Two-electron density-matrix bounds for the H₈⁻ zigzag at 1.00 Å, (9e, 8o)

The 8 protons lie in order along a strip of equilateral triangles with the side 1.00 Å. H is the Coulomb Hamiltonian of 9 electrons in the 8 natural orbitals of a ²Ag CASSCF/cc-pVDZ solution. This finite model is defined by its integrals in double precision, and its lower bounds say nothing about the continuum.

Orbitals (C2h labels; main atomic weights):
1 (ag): σ; H4/H5 1s 35%, H3/H6 1s 33%, H2/H7 1s 18%
2 (bu): σ; H2/H7 1s 40%, H1/H8 1s 29%
3 (bu): mixed; H4/H5 1s 37%, H3/H6 1s 26%, H2/H7 1s 20%
4 (ag): σ; H1/H8 1s 59%, H4/H5 1s 32%
5 (ag): σ*; H2/H7 1s 60%, H3/H6 1s 18%, non-valence 15%
6 (bu): σ*; H1/H8 1s 56%, H3/H6 1s 40%
7 (bu): σ*; H4/H5 1s 53%, H2/H7 1s 30%, non-valence 10%
8 (ag): σ*; H3/H6 1s 42%, H4/H5 1s 28%

The determinant Φ with occupations |22221000⟩ and unpaired spins up lies at −3.9785 hartree. E is H's lowest doublet eigenvalue, in millihartree (mEh) from there, and −E will be called the correlation energy. How closely does each positivity condition bound E, and what does it forbid?

Energy bounds are rounded outwards (lower ones down, upper ones up). The gaps and percentages that follow come from the printed numbers, and are rounded down where marked ≥.

⟨H⟩ is linear in the one- and two-electron density matrices (the moments), so its minimum under conditions that every state obeys is a lower bound, here certified in interval arithmetic. The minimizing moments are called the optimum. With annihilators a, occupations n = a†a and their total N, ⟨B†B⟩ ≥ 0 for any linear combination B of monomials aa (D), a†a† (Q) or a†a (G). For aaa (T1) or a†aa (T2), the three-electron terms cancel in ⟨B†B + BB†⟩ ≥ 0. With S_z = S = 1/2, the sum rules are ⟨X(N↑ − 5)⟩ = ⟨X(N↓ − 4)⟩ = ⟨XS₊⟩ = 0 for X = 1 or a†a. They fix 10 ↑↑, 20 ↑↓ and 6 ↓↓ electron pairs, and 3, 12 and 6 hole pairs. The 1,524 distinct moments fill blocks of these sizes.
operators | Ag | Bu
D, Q, ΔS_z = 0 | 32 | 32
D, Q, ΔS_z = ±1 | 12 | 16
G, ΔS_z = 0 | 64 | 64
G, ΔS_z = ±1 | 32 | 32
T1, ΔS_z = ±1/2 | 112 | 112
T1, ΔS_z = ±3/2 | 28 | 28
T2, ΔS_z = ±1/2 | 368 | 368
T2, ΔS_z = ±3/2 | 112 | 112

H couples Φ by V = 99 mEh to a function with occupations |22201200⟩ that lies Δ = 797 above it, so those two alone reach about Δ/2 − √(V² + Δ²/4) = −12. Full CI (1,176 ²Ag functions) gives a state Ψ with the leading weights |22221000⟩ 0.935, |22201200⟩ 0.012, |22121010⟩ 0.0084, |22112100⟩ 0.0063, |21211101⟩ 0.0034, |22210110⟩ 0.0028 and occupations 1.992, 1.981, 1.964, 1.948, 1.004, 0.058, 0.034, 0.018. Ψ proves E ≤ −77.047 and is numerically exact, so a lower bound's gap to that is its own slack. Among cheaper upper bounds, CISD (140 functions) gives −73.2, CISDT (492 functions) gives −75.70 and CISDTQ (919 functions) gives −77.014, with excitations counted by orbital occupations.

In the ladder, Pauli caps each spin orbital at one electron. An eigenvalue is the least value of a condition's mean square over B with coefficients of norm 1, and the last column has those below −10⁻⁵ of the next two conditions, at each optimum.
conditions | E ≥ | gap | gap over −E | seconds | eigenvalues
D | −6597 | 6519.953 | 8462% | 1.1 | Q −3.4, G −16
D+Pauli | −3825 | 3747.953 | 4865% | 0.9 | Q −1.0, G −6.3
DQ | −362 | 284.953 | 370% | 0.9 | G −0.89, T1 −0.28
DG | −110.8 | 33.753 | 44% | 1.3 | Q −0.031, T1 −0.029
DQG | −97.5 | 20.453 | 27% | 1.4 | T1 −0.010, T2 −0.016
DQG+T1 | −84.78 | 7.733 | 10% | 2.7 | T2 −0.0033
DQG+T2 | −77.602 | 0.555 | 0.72% | 20 | –
DQG+T1+T2 | −77.602 | 0.555 | 0.72% | 23 | –

D alone lets orbital 2 [σ] hold 4.36 electrons, and Pauli closes 43% of the D gap.

The D+Pauli optimum violates Q, for example on orbitals 1, 4 [σ]. For B = a†₁↑a†₄↑, B†B = (1−n₁↑)(1−n₄↑) = 1 − n₁↑ − n₄↑ + n₁↑n₄↑ has the rounded mean 0.000 in Ψ, but −0.925 in that optimum. In all, Q closes 92% of the D+Pauli gap. Imposing this inequality alone gains next to nothing. All of Q on these 2 orbitals gives E ≥ −3733, or 2.7% of the gain from Q.

The DQ optimum violates G, for example on orbitals 4 [σ] and 6, 8 [σ*]. Take B₁ = a†₄↑a₆↓ and B₂ = a†₆↑a₈↓.
rounded mean of | Ψ | DQ
B₁†B₁ = (1−n₄↑)n₆↓ = n₆↓ − n₄↑n₆↓ | 0.014 | 0.129
B₂†B₂ = (1−n₆↑)n₈↓ = n₈↓ − n₆↑n₈↓ | 0.005 | −0.002
B₁†B₂ = a†₆↓a₄↑a†₆↑a₈↓ = −a†₆↑a†₆↓a₈↓a₄↑ | 0.000 | 0.133
The last column's −0.002 for B₂ is already impossible, and the cross term makes it worse. For B = B₁ − B₂, ⟨B†B⟩ = 0.129 − 0.002 − 2×0.133 = −0.139, against 0.019 in Ψ. In all, G closes 93% of the DQ gap. Imposing this 2×2 block alone gains next to nothing. All of G on these 3 orbitals gives E ≥ −357, or 1.9% of the gain from G.

The DG optimum violates Q, for example on orbitals 3 [mixed] and 5 [σ*]. For B = a†₃↑a†₅↑, B†B = (1−n₃↑)(1−n₅↑) = 1 − n₃↑ − n₅↑ + n₃↑n₅↑ has the rounded mean 0.000 in Ψ, but −0.006 in that optimum. In all, Q closes 39% of the DG gap. Imposing this inequality alone gives E ≥ −110.6, or 1.5% of the gain from Q. All of Q on these 2 orbitals gives E ≥ −110.6, or 1.5% of that gain.

The DQG optimum violates T1, for example on orbitals 2 [σ], 3 [mixed] and 5 [σ*]. For B = a₅↓a₃↓a₂↓ (braces are anticommutators), {B†, B} = n₂↓n₃↓n₅↓ + (1−n₂↓)(1−n₃↓)(1−n₅↓) = 1 − n₂↓ − n₃↓ − n₅↓ + n₂↓n₃↓ + n₂↓n₅↓ + n₃↓n₅↓ has the mean 0.002 in Ψ, but −0.003 in that optimum. In all, T1 closes 62% of the DQG gap. Imposing this inequality alone gains next to nothing. All of T1 on these 3 orbitals gains next to nothing.

The DQG optimum violates T2, for example on orbitals 2 [σ], 3 [mixed], 4 [σ] and 5, 6 [σ*]. Take B₁ = a†₃↓a₆↑a₅↑, B₂ = a†₂↓a₆↑a₅↑ and B₃ = a†₃↓a₆↑a₄↑.
rounded mean of | Ψ | DQG
{B₁†, B₁} = (1−n₃↓)n₅↑n₆↑ + n₃↓(1−n₅↑)(1−n₆↑) = n₃↓ − n₃↓n₅↑ − n₃↓n₆↑ + n₅↑n₆↑ | 0.0104 | 0.0085
{B₂†, B₂} = (1−n₂↓)n₅↑n₆↑ + n₂↓(1−n₅↑)(1−n₆↑) | 0.0107 | 0.0064
{B₃†, B₃} = (1−n₃↓)n₄↑n₆↑ + n₃↓(1−n₄↑)(1−n₆↑) | 0.0081 | 0.0042
{B₁†, B₂} = −[n₅↑n₆↑ − (1−n₅↑)(1−n₆↑)]a†₂↓a₃↓ = (1 − n₅↑ − n₆↑)a†₂↓a₃↓ | 0.0051 | 0.0069
{B₁†, B₃} = [(1−n₃↓)n₆↑ − n₃↓(1−n₆↑)]a†₅↑a₄↑ = −(n₃↓ − n₆↑)a†₅↑a₄↑ | −0.0015 | 0.0028
{B₂†, B₃} = −[n₆↑ + (1−n₆↑)]a†₃↓a†₅↑a₄↑a₂↓ = −a†₃↓a†₅↑a₄↑a₂↓ | −0.0028 | −0.0050
For B = B₁ − B₂ − B₃, the last column gives ⟨B†B + BB†⟩ = 0.0085 + 0.0064 + 0.0042 − 2×0.0069 − 2×0.0028 − 2×0.0050 = −0.0103, against 0.0164 in Ψ. In all, T2 closes 97% of the DQG gap. Imposing this 3×3 block alone gains next to nothing. All of T2 on these 5 orbitals gives E ≥ −97.00, or 2.5% of the gain from T2.

T2 closes 93% of the DQG+T1 gap. Its eigenvalue −0.0033 at that optimum belongs to B = 0.35 n₇↑a₅↓ + 0.25 a†₇↑a₇↓a₅↑ + 0.25 a†₄↑a₆↑a₂↓ − 0.21 a†₄↓a₇↓a₂↓ − 0.18 a†₄↑a₇↓a₂↑ + …

The optima's moments, here and above, are uncertified. In this selection, n with no arrow counts both spins, and S is an orbital's spin.
rounded mean of | Ψ | DQG+T1+T2 | DQG+T1 | DQG | DQ
n₁ | 1.992 | 1.991 | 1.990 | 1.985 | 1.885
n₂ | 1.981 | 1.981 | 1.980 | 1.974 | 1.728
n₃ | 1.964 | 1.963 | 1.953 | 1.950 | 1.673
n₄ | 1.948 | 1.947 | 1.942 | 1.940 | 1.605
n₅ | 1.004 | 1.005 | 1.005 | 1.004 | 1.068
n₆ | 0.058 | 0.059 | 0.073 | 0.083 | 0.580
n₇ | 0.034 | 0.035 | 0.038 | 0.040 | 0.247
n₈ | 0.018 | 0.018 | 0.020 | 0.025 | 0.213
a†₆↑a†₆↓a₄↓a₄↑ | −0.107 | −0.107 | −0.112 | −0.121 | −0.250
a†₇↑a†₇↓a₃↓a₃↑ | −0.045 | −0.045 | −0.047 | −0.052 | −0.094
a†₇↑a†₇↓a₄↓a₄↑ | −0.036 | −0.036 | −0.040 | −0.052 | −0.079
S₄·S₆ | −0.006 | −0.006 | −0.005 | −0.005 | −0.023
S₅·S₇ | −0.005 | −0.005 | −0.007 | −0.008 | 0.006

So −77.602 ≤ E ≤ −77.047. CISD provably holds at least 73.2/97.5 ≥ 75.0% of the correlation energy by DQG, and 73.2/77.602 ≥ 94.3% by DQG+T1+T2.